Exactly solvable pieces for the spin-1/2 Heisenberg model on the stacked triangular kagome lattice, J = (1/4, 1, 1, 1)

Spins 1/2 sit on the infinite stacked triangular kagome lattice (identical layers directly above each other). Its 3D cell has nine sites (A1 to A3, B1 to B6), and B5(0,−1,0) is B5 shifted by (0,−1,0) cells. Each cell's 27 bonds form four symmetry classes:
class 1, J₁ = 1/4: A1–B1, A1–B3, A1–B5(0,−1,0), A1–B6(0,−1,0), A2–B1, A2–B2, A2–B4, A2–B5, A3–B2, A3–B3, A3–B4(−1,0,0), A3–B6(−1,0,0) (in a layer, making sheets)
class 2, J₂ = 1: B1–B2, B1–B3, B2–B3, B4–B5, B4–B6, B5–B6 (in a layer, making triangles)
class 3, J₃ = 1: A1–A1(0,0,1), A2–A2(0,0,1), A3–A3(0,0,1) (between layers, making chains)
class 4, J₄ = 1: B1–B1(0,0,1), B2–B2(0,0,1), B3–B3(0,0,1), B4–B4(0,0,1), B5–B5(0,0,1), B6–B6(0,0,1) (between layers, making chains)
H = Σ J Sᵢ·Sⱼ counts each bond once, with ħ = 1. Bound the ground-state energy per site, e.

Decimal bounds are rounded outwards (lower ones down, upper ones up). Gaps and percentages come from the printed numbers.

Let cₖ be the mean of ⟨S·S⟩ over class k. The classes have 4/3, 2/3, 1/3 and 2/3 bonds per site, so e = (1/3)c₁ + (2/3)c₂ + (1/3)c₃ + (2/3)c₄. An operator inequality on a small piece, averaged over its symmetry copies, constrains c₁, c₂, c₃ and c₄ in any state. Minimizing e under such constraints gives a lower bound. A piece's sites are numbered as listed, and a sum of spins shares its letter with its quantum number.

Single bonds allow −3/4 ≤ c₁, c₂, c₃, c₄ ≤ 1/4, so e ≥ −3/2, with the optimum c = (−3/4, −3/4, −3/4, −3/4).

Stars.
(a) On the four-arm star {A1, B1, B3, A1(0,0,1), A1(0,0,−1)}, K = S₂+S₃+S₄+S₅ and T = S₁+K give S₁·K = (1/2)T(T+1) − (1/2)K(K+1) − 3/8, with minimum −3/2 at (K, T) = (2, 3/2) (next −1 at (1, 1/2), then 0 at (0, 1/2)). Its bonds 1–2, 1–3 (class 1) and 1–4, 1–5 (class 3) give 2c₁ + 2c₃ ≥ −3/2, which the last optimum's −3 violates.
(b) The four-arm star {B1, B2, B3, B1(0,0,1), B1(0,0,−1)} has the levels of (a). Its bonds 1–2, 1–3 (class 2) and 1–4, 1–5 (class 4) give 2c₂ + 2c₄ ≥ −3/2, which the last optimum's −3 violates.
By (a) and (b), e = (1/6)(2c₁ + 2c₃) + (1/3)(2c₂ + 2c₄) ≥ −1/4 − 1/2 = −3/4, now at c = (−1/4, −1/2, −1/2, −1/4).

Simplices gain nothing, as c = (−1/4, −1/4, −1/2, −1/2) has the same energy and satisfies the earlier ones and both inequalities kept for these pieces: 2c₁ + c₂ ≥ −3/4, from equal weights on the triangle {A2, B1, B2}; and 3c₂ ≥ −3/4, from equal weights on the triangle {B1, B2, B3}.

Complete multipartite pieces gain nothing, as c = (−1/4, −1/4, −1/2, −1/2) still satisfies all 3 inequalities kept for these pieces, which aren't listed here.

Pieces with weighted inner bonds.
(c) On the 5-site piece {A1, A1(0,0,1), A1(0,0,−1), B1, B3}, K = S₄+S₅, L = S₂+S₃+K and T = S₁+L give 2S₁·L + S₄·S₅ = T(T+1) − L(L+1) + (1/2)K(K+1) − 3/2, with minimum −11/4 at (K, L, T) = (0, 1, 1/2) and (1, 2, 3/2) (next −7/4 at (1, 1, 1/2)). Its bonds 1–4, 1–5 (class 1), 4–5 (class 2) and 1–2, 1–3 (class 3), counted with their weights, give 4c₁ + c₂ + 4c₃ ≥ −11/4, which the last optimum's −13/4 violates.
(d) The 5-site piece {B1, B1(0,0,1), B1(0,0,−1), B2, B3} has the levels of (c). Its bonds 1–4, 1–5, 4–5 (class 2) and 1–2, 1–3 (class 4), counted with their weights, give 5c₂ + 4c₄ ≥ −11/4, which the last optimum's −13/4 violates.
The new optimum also rests on a piece of an earlier kind.
(e) On the two-arm star {B1, B1(0,0,1), B1(0,0,−1)}, K = S₂+S₃ and T = S₁+K give S₁·K = (1/2)T(T+1) − (1/2)K(K+1) − 3/8, with minimum −1 at (K, T) = (1, 1/2) (next 0 at (0, 1/2), then 1/2 at (1, 3/2)). Its two bonds of class 4 give 2c₄ ≥ −1, which the last optimum's −1 just meets.
By (e), (c) and (d), e = (1/10)(2c₄) + (1/12)(4c₁ + c₂ + 4c₃) + (7/60)(5c₂ + 4c₄) ≥ −1/10 − 11/48 − 77/240 = −13/20, now at c = (−3/20, −3/20, −1/2, −1/2).

Trial states give upper bounds.
Point the spins in a plane, with A1 at 0°, A2 at 120°, A3 at 240°, B1 at 240°, B2 at 0°, B3 at 120°, B4 at 0°, B5 at 240°, B6 at 120°, and turn them by 0°, 0° and 180° per cell along the three axes. Then c₁ = (1/4)cos 120°, c₂ = (1/4)cos 120°, c₃ = (1/4)cos 180° and c₄ = (1/4)cos 180°, so e ≤ −3/8 = −0.375.
Put B2, B3, B5 and B6 down and A1, A2, A3, B1 and B4 up, reversing with each step along the third axis. Then 8 of 12, 4 of 6, 3 of 3 and 6 of 6 bonds are antiparallel, so c = (−1/12, −1/12, −1/4, −1/4) and e ≤ −1/3 < −0.3333.
On each antiparallel bond of class 2, 3 or 4, with i up and j down, now apply exp(−2iθ SˣᵢSʸⱼ), and write s = sin θ, u = cos θ. These gates commute, and a partner of spin S shortens a site's mean spin by u^(2S). Summing 2S over a site's partners gives m = 2 (A1, A2, A3), 4 (B1, B4) and 3 (B2, B3, B5, B6). With g = uᵐ⁻¹, a gated bond's ⟨S·S⟩ is multiplied by gᵢgⱼ + s(gᵢ + gⱼ), and any other's by u^(2S) for each partner that its ends don't share:
  c₁ = −(1/6)u⁵ + (1/12)u⁶
  c₂ = (1/12)u⁴ − (1/6)u⁵ − (1/6)su² − (1/6)su³
  c₃ = −(1/4)u² − (1/2)su
  c₄ = −(1/6)u⁴ − (1/12)u⁶ − (1/3)su² − (1/6)su³
At s = 0.37, c ≈ (−0.0618, −0.1559, −0.3876, −0.3336) and e ≤ −0.4761.

Each row keeps the pieces above it, except in the last column. Gaps run from the exact fractions above to the −0.4761 of the gated state, relative to its magnitude.
pieces added | inequalities kept for these pieces (the strongest for each left side) | e ≥ | gap | e ≥ from these and single bonds
single bonds | 8 | −1.5000 | 215% | −1.5000
stars | 21 | −0.7500 | 58% | −0.7500
simplices | 2 | −0.7500 | 58% | −1.0000
complete multipartite pieces | 3 | −0.7500 | 58% | −1.0556
pieces with weighted inner bonds | 44 | −0.6500 | 37% | −0.7000
The last column also rests on:
  2c₁ + 2c₂ ≥ −2, from equal weights on the square {A1, B2, B1, B3} (opposite corners first)
  2c₁ + c₃ + c₄ ≥ −2, from equal weights on the square {A1, B1(0,0,1), B1, A1(0,0,1)} (opposite corners first)
  2c₂ + 2c₄ ≥ −2, from equal weights on the square {B1, B2(0,0,1), B2, B1(0,0,1)} (opposite corners first)
  for simplices, e = (1/3)c₃ + (2/3)c₄ + (1/6)(2c₁ + c₂) + (1/6)(3c₂) ≥ −1/4 − 1/2 − 1/8 − 1/8 = −1
  for complete multipartite pieces, e = (2/9)c₃ + (1/18)(2c₁ + 2c₂) + (1/9)(2c₁ + c₃ + c₄) + (5/18)(2c₂ + 2c₄) ≥ −1/6 − 1/9 − 2/9 − 5/9 = −19/18
  for pieces with weighted inner bonds, e = (1/5)c₄ + (1/12)(4c₁ + c₂ + 4c₃) + (7/60)(5c₂ + 4c₄) ≥ −3/20 − 11/48 − 77/240 = −7/10
Of the inequalities kept in all rows together, 60 aren't printed above, as no bound in the table needs them.

So −0.6500 ≤ e ≤ −0.4761. The gated state leaves slack 0.3328 in (e), 0.7965 in (c) and 0.6361 in (d). Multiplied by 1/10, 1/12 and 7/60, that is 19%, 38% and 43% of the gap of 0.1739. With e ≤ −0.4761, single bonds and the lettered inequalities force c₂ ≤ 0.149; c₄ ≥ −0.500.